Three electrons on a ring with a barrier

Three electrons (ħ = m = 1) move in the continuum on a ring of circumference 10, with −5 ≤ x ≤ 5, in the potential v(x) = χ[−0.25, 0.25], where χ is 1 on its interval and 0 elsewhere. They have the softened Coulomb repulsion w(r) = 0.5/√(r² + 0.25) along the chord r = (10/π)|sin(πΔx/10)|. E is the lowest doublet without flux. What does a flux Φ of half a quantum do?

Bounds, including those on w and one-electron levels, are rounded outwards (lower ones down, upper ones up). Gaps come from the printed numbers.

The lowest one-electron levels are:
Φ | orbital | free wavenumber | energy to first order in v | certified at least
0 | 1 | 0 | 0 + 0.050 | 0.027
0 | 2, 3 | ±(1/5)π | 0.197 + 0.050 ± 0.049 | 0.198, 0.283
0 | 4, 5 | ±(2/5)π | 0.790 + 0.050 ± 0.047 | 0.792, 0.886
½ | 1, 2 | ±(1/10)π | 0.049 + 0.050 ± 0.050 | 0.049, 0.116
½ | 3, 4 | ±(3/10)π | 0.444 + 0.050 ± 0.048 | 0.445, 0.538
Dropping w gives E ≥ 2 × 0.027 + 0.198 = 0.252, and w ≥ w(10/π) ≥ 0.155 for each of three pairs raises that to 0.717.

A preliminary trial state gives E ≤ 1.05. Bazley's inequality w ≥ P[P(w + c)⁻¹P]⁻¹P − c holds for any projection P and shift c > 0. If P keeps the orbital products with energy under the cutoff 1.05 + 3c, all others stay at or above 1.05, and a finite matrix gives the bound. Projected singly, the pairs in the orbitals (1,1,2), even or odd under exchange, would trade means for harmonic means:
pair | number | ⟨w⟩ | 1/⟨1/(w + 0.2)⟩ − 0.2
(1,1) even | 1 | 0.344 | 0.276
(1,2) odd | 1.5 | 0.325 − 0.133 ≈ 0.192 | 0.185
(1,2) even | 0.5 | 0.325 + 0.133 ≈ 0.458 | 0.375
First order is about 0.252 + 0.344 + 1.5 × 0.192 + 0.5 × 0.458 ≈ 1.113. The cutoff 1.65 keeps 27 doublets and gives 1.025. The best trial state's main configurations in the first eight orbitals have these uncertified weights.
orbitals | energy | in that matrix's lowest state | in the best trial state
(1,1,2) | 2 × 0.027 + 0.198 = 0.252 | 0.9181 | 0.8958
(2,3,3) | 0.198 + 2 × 0.283 = 0.764 | 0.0295 | 0.0373
(1,2,3) | 0.027 + 0.198 + 0.283 = 0.508 | 0.0308 | 0.0341
(1,2,5) | 0.027 + 0.198 + 0.886 = 1.111 | 0.0085 | 0.0115
(1,3,4) | 0.027 + 0.283 + 0.792 = 1.102 | 0.0086 | 0.0114
(1,1,4) | 2 × 0.027 + 0.792 = 0.846 | 0.0034 | 0.0041
(2,4,4) | 0.198 + 2 × 0.792 = 1.782 | left out | 0.0016
all others | – | 0.0011 | 0.0042

Rayleigh–Ritz gives upper bounds, and gaps are relative to w's effect, 0.789.
c | cutoff | states | lower | upper | gap | time
0.2 | 1.65 | 27 | 1.025 | 1.050 | 3.2% | 30 ms
0.7 | 3.15 | 82 | 1.0375 | 1.0419 | 0.56% | 40 ms
2 | 7.05 | 288 | 1.04034 | 1.04098 | 0.081% | 80 ms
5 | 16.05 | 990 | 1.040771 | 1.040840 | 0.0087% | 0.61 s
So 1.040771 ≤ E ≤ 1.040840. The trial state has ⟨Σw⟩ ≈ 0.729 and largest natural occupations 1.874, 0.987, 0.111, 0.016.

The same method encloses the other states.
state | bound without w | main orbitals and weight | lower | upper | minus E
lowest quartet at Φ = 0 | 0.508 | (1,2,3), 99% | 1.138189 | 1.138207 | [0.097349, 0.097436]
lowest doublet at Φ = ½ | 0.214 | (1,1,2), 89% | 1.004762 | 1.004831 | [−0.036078, −0.035940]
lowest quartet at Φ = ½ | 0.610 | (1,2,3), 99% | 1.238581 | 1.238593 | [0.197741, 0.197822]
The flux lowers the ground state by between 0.035940 and 0.036078. The ground state is a doublet at both fluxes.

Other repulsions give:
w | ground state at Φ = 0 | at Φ = ½ | shift
0.05/√(r² + 0.25) | doublet [0.33789, 0.33792] | doublet [0.30129, 0.30131] | [−0.03663, −0.03658]
0.125/√(r² + 0.25) | doublet [0.46270, 0.46276] | doublet [0.42648, 0.42654] | [−0.03628, −0.03616]
0.25/√(r² + 0.25) | doublet [0.66315, 0.66329] | doublet [0.62731, 0.62746] | [−0.03598, −0.03569]
0.75/√(r² + 0.25) | doublet [1.39446, 1.39473] | doublet [1.35763, 1.35790] | [−0.03710, −0.03656]